Frustrating spins 1/2 and 1 on a butterfly with four outer sites

Sites 1, 2, 5, 6, 7, 8 have spin s = 1; sites 3, 4 have spin s = 1/2. H = Σ J Sᵢ·Sⱼ over 13 bonds:
J = 2 on 3–5, 3–7, 4–6, 4–8
J = 1 on 1–5, 1–6, 2–7, 2–8
J = x on 1–2, 1–3, 1–4, 2–3, 2–4
As x rises from 0, bound the first point x* at which the ground state's total spin changes.

Bounds are rounded outwards (lower ones down, upper ones up), and the intercepts and slopes of the states' lines are rounded up. Percentages come from the printed bounds.

Write H = A + xB. For x ≤ 0, Lieb–Mattis applies to the sublattices {1,2,3,4} and {5,6,7,8}, of spins 2×1 + 2×1/2 = 3 and 4×1 = 4, so S = 1. Let E be the lowest energy with S = 1, and F that of the other 7 sectors. Certified diagonalization (<0.1 s) gives, at x = 0:
S | multiplets | energy ≥ | slope ⟨B⟩ ≤
0 | 51 | −10.265 | 1.708
1 | 127 | −11.491 | 2.219
2 | 145 | −10.143 | 2.242
3 | 113 | −8.247 | 1.902
4 | 64 | −5.706 | 1.708
The 3 sectors left out have energy ≥ −2.658.

Split B into solvable pieces, with S(…) summing spins:
  0.5 S(1,2)·S(3,4) ≥ −0.5×1×(2 + 1) = −1.5
  0.25 S(1,2,3)² ≥ 0.25×(1/2)×(3/2) = 0.1875; likewise S(1,2,4)²
Pairs in several pieces get their full J: 2×0.5 = 1 on 1–2, 1–3 (and pairs equivalent by symmetry). Subtract the squares' s(s+1) terms, 1×2 + 0.5×0.75 = 2.375. So B ≥ −1.5 + 2×0.1875 − 2.375 = −3.5. By Weyl, F ≥ −10.265 − 3.5x while E's state at x = 0 gives E ≤ −11.49 + 2.219x, so x* ≥ 1.225/5.719 ≥ 0.214.

E and F are concave, so they lie above their chords and below their states' lines ⟨A⟩ + x⟨B⟩. The spin holds while one of E's lines is under F's chords, and has changed once one of F's lines is under E's chords. A coarse scan first finds the spin changed at x = 1.5, so start there.
x = 1.5: E ≥ −10.752 with line −8.82 − 1.287x, and F ≥ −10.841 (S = 0) with line −8.68 − 1.44x.
  −11.49 + 2.219x minus F's chord is −1.225 at 0 and 2.6795 at 1.5, so x* ≥ 1.5×1.225/3.9045 ≥ 0.47.
  −8.68 − 1.44x minus E's chord is 2.811 at 0 and −0.088 at 1.5, so x* ≤ 1.5×2.811/2.899 ≤ 1.46.
x = 1: E ≥ −10.297 with line −9.941 − 0.355x, and F ≥ −10.188 (S = 0) with line −9.061 − 1.125x.
  −11.49 + 2.219x minus F's chord is −1.225 at 0 and 0.917 at 1, so x* ≥ 1×1.225/2.142 ≥ 0.57.
  −8.68 − 1.44x minus E's chord is 0.177 at 1 and −0.088 at 1.5, so x* ≤ 1 + 0.5×0.177/0.265 ≤ 1.34.
x = 0.8: E ≥ −10.294 with line −10.569 + 0.346x, and F ≥ −9.986 (S = 0) with line −9.29 − 0.868x.
  [0, 0.8] is safe: at worst, where two of E's lines meet at 0.921/1.873, −10.398 < −10.094.
  [0.8, 1] is safe: at worst, at 1, −10.296 < −10.188.
  −9.941 − 0.355x minus F's chord is −0.108 at 1 and 0.3675 at 1.5, so x* ≥ 1 + 0.5×0.108/0.4755 ≥ 1.11.
x = 1.2: E ≥ −10.422 with line −9.388 − 0.861x, and F ≥ −10.43 (S = 0) with line −8.885 − 1.286x.
  −9.388 − 0.861x minus F's chord is −0.061 at 1 and 0.0088 at 1.2, so x* ≥ 1 + 0.2×0.061/0.0698 ≥ 1.174.
  −8.885 − 1.286x minus E's chord is 0.126 at 1 and −0.0062 at 1.2, so x* ≤ 1 + 0.2×0.126/0.1322 ≤ 1.191.
x = 1.18: E ≥ −10.405 with line −9.4371 − 0.8201x, and F ≥ −10.4038 (S = 0) with line −8.9017 − 1.2728x.
  [1, 1.18] is safe: at worst, at 1.18, −10.4048 < −10.4038.
  −9.4371 − 0.8201x minus F's chord is −0.001018 at 1.18 and 0.00878 at 1.2, so x* ≥ 1.18 + 0.02×0.001018/0.009798 ≥ 1.1820.
  −8.9017 − 1.2728x minus E's chord is 0.001396 at 1.18 and −0.00706 at 1.2, so x* ≤ 1.18 + 0.02×0.001396/0.008456 ≤ 1.1834.

So 1.1820 ≤ x* ≤ 1.1834. The width is 0.12% of the lower end, and Weyl's bound reached 18% of that end. To first order in x, S = 0 would cross at (−10.265 + 11.491)/(2.219 − 1.708) ≈ 2.40. Classical spins start to cant near 0.333. Further diagonalization finds a ground state with S = 0 at x = 1.19, 1.5, 2 and 3; S = 2 at x = 5; S = 0 at x = 10.